Ground-state bootstrap of a star of quartic oscillators

On the whole of ℝ⁴, with ħ = 1, H = 0.5p_x² + 0.5p_y² + 0.5p_z² + 0.25p_w² + V and
  V = 0.5(x² + y² + z² + w²) + 0.25(x⁴ + y⁴ + z⁴ + w⁴) + 0.5[(x − w)² + (x − y)² + (x − z)²].
Bound the ground energy E₀ on both sides.

Bounds, including derived ones, are rounded outwards (lower ones down, upper ones up). Widths, growth factors and percentages come from the printed numbers, and keep two significant digits.

Expanded, V = 0.25x⁴ + 0.25y⁴ + 0.25z⁴ + 0.25w⁴ + 2x² − xy − xz − xw + y² + z² + w². The ground state is invariant under (x, y, z, w) → (−x, −y, −z, −w) and (y, z) → (z, y). The partial derivatives of V are
  V_x = x³ + 4x − y − z − w
  V_y = y³ − x + 2y
  V_z = z³ − x + 2z
  V_w = w³ − x + 2w
Stationarity, ⟨[H, O]⟩ = 0, gives
  O = xp_x: ⟨p_x²⟩ = ⟨x⁴⟩ + 4⟨x²⟩ − ⟨xy⟩ − ⟨xz⟩ − ⟨xw⟩
  O = yp_y: ⟨p_y²⟩ = ⟨y⁴⟩ − ⟨xy⟩ + 2⟨y²⟩
  O = wp_w: ⟨p_w²⟩ = 2⟨w⁴⟩ − 2⟨xw⟩ + 4⟨w²⟩
  O = xp_y − yp_x: −⟨x³y⟩ + ⟨xy³⟩ − ⟨x²⟩ − 2⟨xy⟩ + ⟨y²⟩ + ⟨yz⟩ + ⟨yw⟩ = 0
  O = xp_z − zp_x: −⟨x³z⟩ + ⟨xz³⟩ − ⟨x²⟩ − 2⟨xz⟩ + ⟨yz⟩ + ⟨z²⟩ + ⟨zw⟩ = 0
  O = 0.5xp_w − wp_x: −⟨x³w⟩ + 0.5⟨xw³⟩ − 0.5⟨x²⟩ − 3⟨xw⟩ + ⟨yw⟩ + ⟨zw⟩ + ⟨w²⟩ = 0
So E₀ = ⟨ε⟩, with ε = 0.75x⁴ + 0.75y⁴ + 0.75z⁴ + 0.75w⁴ + 4x² − 2xy − 2xz − 2xw + 2y² + 2z² + 2w².

Every state has ⟨O†O⟩ ≥ 0, and the ground state also has ⟨O†[H, O]⟩ ≥ 0, as O cannot lower its energy. For O = ∂_x + W, with a polynomial W, these are ⟨P⟩ ≥ 0 and ⟨N⟩ ≥ 0, where
  P = xV_x + W² − W_x, N = ½V_xx − 2WV_x + 0.5W_x² + 0.5W_y² + 0.5W_z² + 0.25W_w², and likewise in the other variables, with their own ⟨p²⟩ from above as the first term of P.

From below:
  O = ∂_x + 2x − 0.29y − 0.29z − 0.34w: P₁ = x⁴ + 8x² − 2.16xy − 2.16xz − 2.36xw + 0.0841y² + 0.1682yz + 0.1972yw + 0.0841z² + 0.1972zw + 0.1156w² − 2
  O = ∂_y − 0.29x + 1.5y − 0.03z − 0.04w: P₂ = y⁴ + 0.0841x² − 1.87xy + 0.0174xz + 0.0232xw + 4.25y² − 0.09yz − 0.12yw + 0.0009z² + 0.0024zw + 0.0016w² − 1.5
  O = ∂_z − 0.29x − 0.03y + 1.5z − 0.04w: P₃ = z⁴ + 0.0841x² + 0.0174xy − 1.87xz + 0.0232xw + 0.0009y² − 0.09yz + 0.0024yw + 4.25z² − 0.12zw + 0.0016w² − 1.5
  O = ∂_w − 0.34x − 0.04y − 0.04z + 2.1w: P₄ = 2w⁴ + 0.1156x² + 0.0272xy + 0.0272xz − 3.428xw + 0.0016y² + 0.0032yz − 0.168yw + 0.0016z² − 0.168zw + 8.41w² − 2.1
  ε − 0.5P₁ − 0.5P₂ − 0.5P₃ − 0.25P₄ = 0.25x⁴ + 0.25y⁴ + 0.25z⁴ + 0.25w⁴ − 0.113x² − 0.0005xy − 0.0005xz + 0.0138xw − 0.1679y² + 0.0051yz + 0.0022yw − 0.1679z² + 0.0022zw − 0.1619w² + 3.025
This is 2.92 plus a sum of squares, whose exact Gram matrix has size 11.
Hence E₀ ≥ 2.92.

From above:
  O = ∂_x + 2.23x − 0.043y − 0.043z − 0.182w: N₅ = −4.46x⁴ + 0.086x³y + 0.086x³z + 0.364x³w − 16.34x² + 4.804xy + 4.804xz + 5.916xw − 0.086y² − 0.172yz − 0.45yw − 0.086z² − 0.45zw − 0.364w² + 4.49658
  O = ∂_y − 0.043x + 1.8y + 0.037z + 0.035w: N₆ = 0.086xy³ − 3.6y⁴ − 0.074y³z − 0.07y³w − 0.086x² + 3.772xy + 0.074xz + 0.07xw − 5.7y² − 0.148yz − 0.14yw + 2.62191525
  O = ∂_z − 0.043x + 0.037y + 1.8z + 0.035w: N₇ = 0.086xz³ − 0.074yz³ − 3.6z⁴ − 0.07z³w − 0.086x² + 0.074xy + 3.772xz + 0.07xw − 0.148yz − 5.7z² − 0.14zw + 2.62191525
  O = ∂_w − 0.182x + 0.035y + 0.035z + 2.39w: N₈ = 0.364xw³ − 0.07yw³ − 0.07zw³ − 4.78w⁴ − 0.364x² + 0.07xy + 0.07xz + 5.508xw − 0.14yw − 0.14zw − 8.06w² + 2.445812
  −ε − 0.26N₅ − 0.29N₆ − 0.29N₇ − 0.24N₈ = 0.4096x⁴ − 0.02236x³y − 0.02236x³z − 0.09464x³w − 0.02494xy³ − 0.02494xz³ − 0.08736xw³ + 0.294y⁴ + 0.02146y³z + 0.0203y³w + 0.02146yz³ + 0.0168yw³ + 0.294z⁴ + 0.0203z³w + 0.0168zw³ + 0.3972w⁴ + 0.38564x² − 0.38118xy − 0.38118xz − 0.90068xw − 0.32464y² + 0.13056yz + 0.1912yw − 0.32464z² + 0.1912zw + 0.02904w² − 3.276816525
This is −3.69 plus a sum of squares, whose exact Gram blocks have sizes 11 and 2.
Hence E₀ ≤ 3.69.

Give weight 1 to x, y, z and w and weight 2 to each momentum. Both conditions, for all O up to a total weight, and stationarity, for products of two such O, form a semidefinite program in the moments. Its least and greatest ⟨H⟩ bound E₀, and its duals are checked exactly. The width between the bounds is relative to the zero-point energy, E₀ − min V ≈ 3.09.

constraints | free moments | lower | upper | width | seconds
⟨V⟩ with position moments only | 29 | 0 | none | — | 0.05
weight 2, without ⟨O†[H, O]⟩ ≥ 0 | 26 | 2.93 | none | — | 0.06
weight 2 (19 operators) | 26 | 2.93 | 3.33 | 0.13 | 0.1
weight 3 (55 operators) | 88 | 3.09265 | 3.0997 | 0.0023 | 0.9
weight 4 (140 operators) | 228 | 3.09298113 | 3.093008 | 8.7×10⁻⁶ | 16

Trial states give E₀ ≤ 3.148 (Hartree product) and E₀ ≤ 3.09298180 (15 oscillator states a variable). The bootstrap's upper bound passes the first at weight 3.

With constraints left out at weight 3, each bound's distance from the opposite end of the best interval, [3.09298113, 3.09298180], grows by the factor in brackets:

restriction | lower | upper
momenta appear in no product | 3.0911 (×5.7) | 3.28 (×28)
⟨O†[H, O]⟩ ≥ 0 only to weight 2, stationarity kept | 2.93 (×490) | 3.33 (×35)
⟨O†O⟩ only to weight 2 | 2.93 (×490) | 3.33 (×35)
no O of weight 3 acts on y or z | 2.993 (×300) | 3.24 (×22)
no O of weight 3 acts on w | 3.065 (×84) | 3.136 (×6.4)

The same constraints bound other means. The further columns are uncertified.

mean of | certified at weight 3 | a loose optimum at weight 2, without ⟨O†[H, O]⟩ ≥ 0 | Hartree product state
x² | [0.2492, 0.2505] | 0.2718 | 0.23
y² | [0.3033, 0.3062] | 0.34 | 0.30
w² | [0.2252, 0.2269] | 0.25 | 0.22
xy | [0.0401, 0.0414] | 0.054 | 0 within 10⁻⁴
zw | [0.0091, 0.0104] | 0.016 | 0 within 10⁻⁴
x⁴ | [0.1821, 0.1870] | 0.07387 | 0.16
p_x² | [1.0659, 1.0679] | 1.01 | 1.08

The loose optimum has ⟨x⁴⟩/⟨x²⟩² = 1.00, as if |x| took a single value, while the true ratio is in [2.90, 3.02]. The variance of y is at least 0.303, so the dipole sum rule makes its polarizability at least 4 × 0.303² ≥ 0.367. A Gaussian with variances 0.23, 0.29, 0.29 and 0.22 gives E₀ ≤ 3.1518, above the best upper bound by 1.9% of the zero-point energy.